Ground-state conditions on ⟨X⟩ for the transverse-field Ising ferromagnet on the bond-decorated lonsdaleite lattice, J = (−1, −1), h = 1.2

Spins 1/2 with Pauli matrices X, Y, Z sit on the infinite lonsdaleite lattice with an extra site on every bond. Its 3D cell has twelve sites (A1 to A4, B1 to B6, C1, C2), and B3(0,1,0) is B3 shifted by (0,1,0) cells. Each cell's 16 bonds form two symmetry classes:
class 1, J₁ = −1: A1–B1, A1–B2, A1–B3(0,1,0), A2–B1, A2–B2(1,0,0), A2–B3, A3–B4, A3–B5(−1,0,0), A3–B6, A4–B4, A4–B5, A4–B6(0,−1,0) (making sheets)
class 2, J₂ = −1: A1–C1, A2–C2, A3–C1, A4–C2(0,0,1) (making three-site paths)
H = Σ J ZᵢZⱼ − h Σ Xᵢ counts each bond once, with h = 1.2. Bound x(B), the mean of ⟨X⟩ over the B sites, from both sides, for every periodic state that has the least energy per site, e.

Bounds and ranges are rounded outwards (lower ends down, upper ends up). Widths and percentages come from the printed numbers.

Let z₁, z₂ be the means of ⟨ZZ⟩ over each class and x(A), x(B), x(C) those of ⟨X⟩ over each letter's sites. Then e = −z₁ − (1/3)z₂ − 0.4 x(A) − 0.6 x(B) − 0.2 x(C). A ground state is stationary, ⟨[H, O]⟩ = 0 for any local O. It is also stable, ⟨P†[H, P]⟩ ≥ 0, as no local operator P can lower its energy (Bratteli–Kishimoto–Robinson). Both conditions are linear in the state, so they survive averaging over symmetries.

Call B1 site 0 and its neighbours A1, A2 sites 1 to 2. Then
  [H, Z₀]/2i = 1.2 Y₀
  [H, Y₀]/2i = −1.2 Z₀ + X₀Z₁ + X₀Z₂
For P = aZ₀ + ibY₀, stability reads a²(1.2 x(B)) + 2ab(1.2) + b²(1.2 x(B) + 2z₁) ≥ 0 for all real a and b. So x(B) > 0 and, since |⟨ZZ⟩| ≤ 1, the determinant gives 1.2 x(B)² + 2x(B) ≥ 1.2. That alone proves x(B) ≥ 0.468.
Stationarity of Y₀Z₁, with equivalent strings merged, is
  x(B) + 1.2 ⟨Y₀Y₁⟩ − 1.2 z₁ + ⟨X₀Z₁Z₂⟩ = 0.

Any state bounds e from above. These repeat a unit along the given cell vectors, perhaps with commuting or disjoint gates on top, so that interval arithmetic can evaluate them on the infinite lattice.
optimized unit | repeated by | e ≤
twelve unentangled spins | (1,0,0) (0,1,0) (0,0,1) | −1.6233
twelve spins with 16 commuting gates exp(−iθSᶻSᶻ), one a bond, in local axes | (1,0,0) (0,1,0) (0,0,1) | −1.6291
one 16-site and one 8-site cluster | (1,2,0) (1,0,0) (0,0,1) | −1.6275
one 12-site cluster joined by three 4-site gates | (1,0,0) (0,1,0) (0,0,1) | −1.6298

The matrix ⟨P†Q⟩ over any list of operators is positive semidefinite in every state. A ground state averaged over symmetries keeps its energy, so entries can be equated under translations and 24 point operations, and many vanish or coincide by spin symmetries and time reversal. Optimizing over the remaining entries, or moments, is a semidefinite program, whose dual certificate is verified in interval arithmetic. Lists are centred on A1, B1 and C1, with 1 included, and reach is the sum of an operator's sites' distances from the centre, in bonds. This positivity uses X, Y, Z to reach 3 (63+45+45); H's own bond strings to reach 5 (20+14+14); other Pauli strings on bonds to reach 3 (64+64+64); products of spins two steps apart to reach 2 (90+63+63). Stability uses X, Y, Z to reach 3 (63+45+45); bond strings to reach 1 (36+18+18). The equations come from those short products O of two listed operators whose commutator needs no new moment. Each row minimizes and maximizes x(B), and also e where no trial energy is assumed.
row | constraints | moments | equations | x(B) | width, of the possible 2 | e | seconds for x(B)
1 | positivity, and e at most the unentangled state's | 1251 | 0 | 0.442 to 0.681 | 12% | ≥ −1.6338 | 4
2 | positivity, and e at most the best trial state's | 1251 | 0 | 0.491 to 0.639 | 7.4% | ≥ −1.6338 | 4
3 | positivity and stationarity, with no trial state | 1251 | 86 | −0.926 to 0.926 | 93% | −1.6332 to 1.6332 | 3
4 | row 3, and stability for P on one site | 1251 | 86 | 0.537 to 0.882 | 17% | −1.6332 to −1.2449 | 5
5 | row 3, and stability for sums of one-site operators | 1331 | 124 | 0.541 to 0.864 | 16% | −1.6332 to −1.3220 | 6
6 | row 5, with bond strings in those sums | 1467 | 184 | 0.555 to 0.841 | 14% | −1.6331 to −1.4482 | 10
7 | row 6 without stationarity | 1467 | 0 | 0.552 to 0.856 | 15% | −1.6337 to −1.4338 | 8
8 | row 6, and e at most the best trial state's | 1467 | 184 | 0.555 to 0.581 | 1.3% | ≥ −1.6331 | 7
9 | row 8 with longer lists | 3462 | 416 | 0.555 to 0.570 | 0.75% | ≥ −1.6316 | 78

Row 9 takes X, Y, Z to reach 4 (99+99+99); H's own bond strings to reach 7 (32+32+32); three-spin products to reach 2 (162+27+27) for positivity and X, Y, Z to reach 4 (99+99+99) for stability. The trial energy alone (row 2) leaves a window of 0.148, stability and stationarity alone (row 6) leave 0.286, and together (row 8) they leave 0.026. With no wavefunction at all, the conditions prove e ≤ −1.4482, which is weaker than even the unentangled state.

The rows' certificates aren't printed. Row 9 gives the best lower bound on e, and a trial state the best upper one. So −1.6316 ≤ e ≤ −1.6298. Quantum Monte Carlo on 1728 sites at temperature 1/10 gives an uncertified −1.6306 ± 0.0004.
The result is 0.555 ≤ x(B) ≤ 0.570, from row 9. The unentangled state has 0.537, which is ruled out, and the best trial state has 0.556. Row 8 also bounds other symmetry-averaged means:
mean | proved range
z₁ | 0.753 to 0.780
z₂ | 0.745 to 0.781
x(A) | 0.366 to 0.401
ZZ on A1–A2 (2 steps apart) | 0.814 to 0.856
ZZ on A1–A3 (2 steps apart) | 0.794 to 0.857
ZZ on A1–B3 (3 steps apart) | 0.720 to 0.767

At other fields, row 6 needs no trial state to give:
h | x(B) | e | width of e's range, relative to its lower end
0.45 | 0.221 to 0.748 | −1.3755 to −0.8182 | 41%
0.7 | 0.338 to 0.771 | −1.4350 to −1.0230 | 29%
0.95 | 0.449 to 0.804 | −1.5206 to −1.2330 | 19%
1.45 | 0.658 to 0.875 | −1.7738 to −1.6683 | 5.9%
1.7 | 0.759 to 0.904 | −1.9437 to −1.8931 | 2.6%
2.2 | 0.918 to 0.942 | −2.3618 to −2.3542 | 0.32%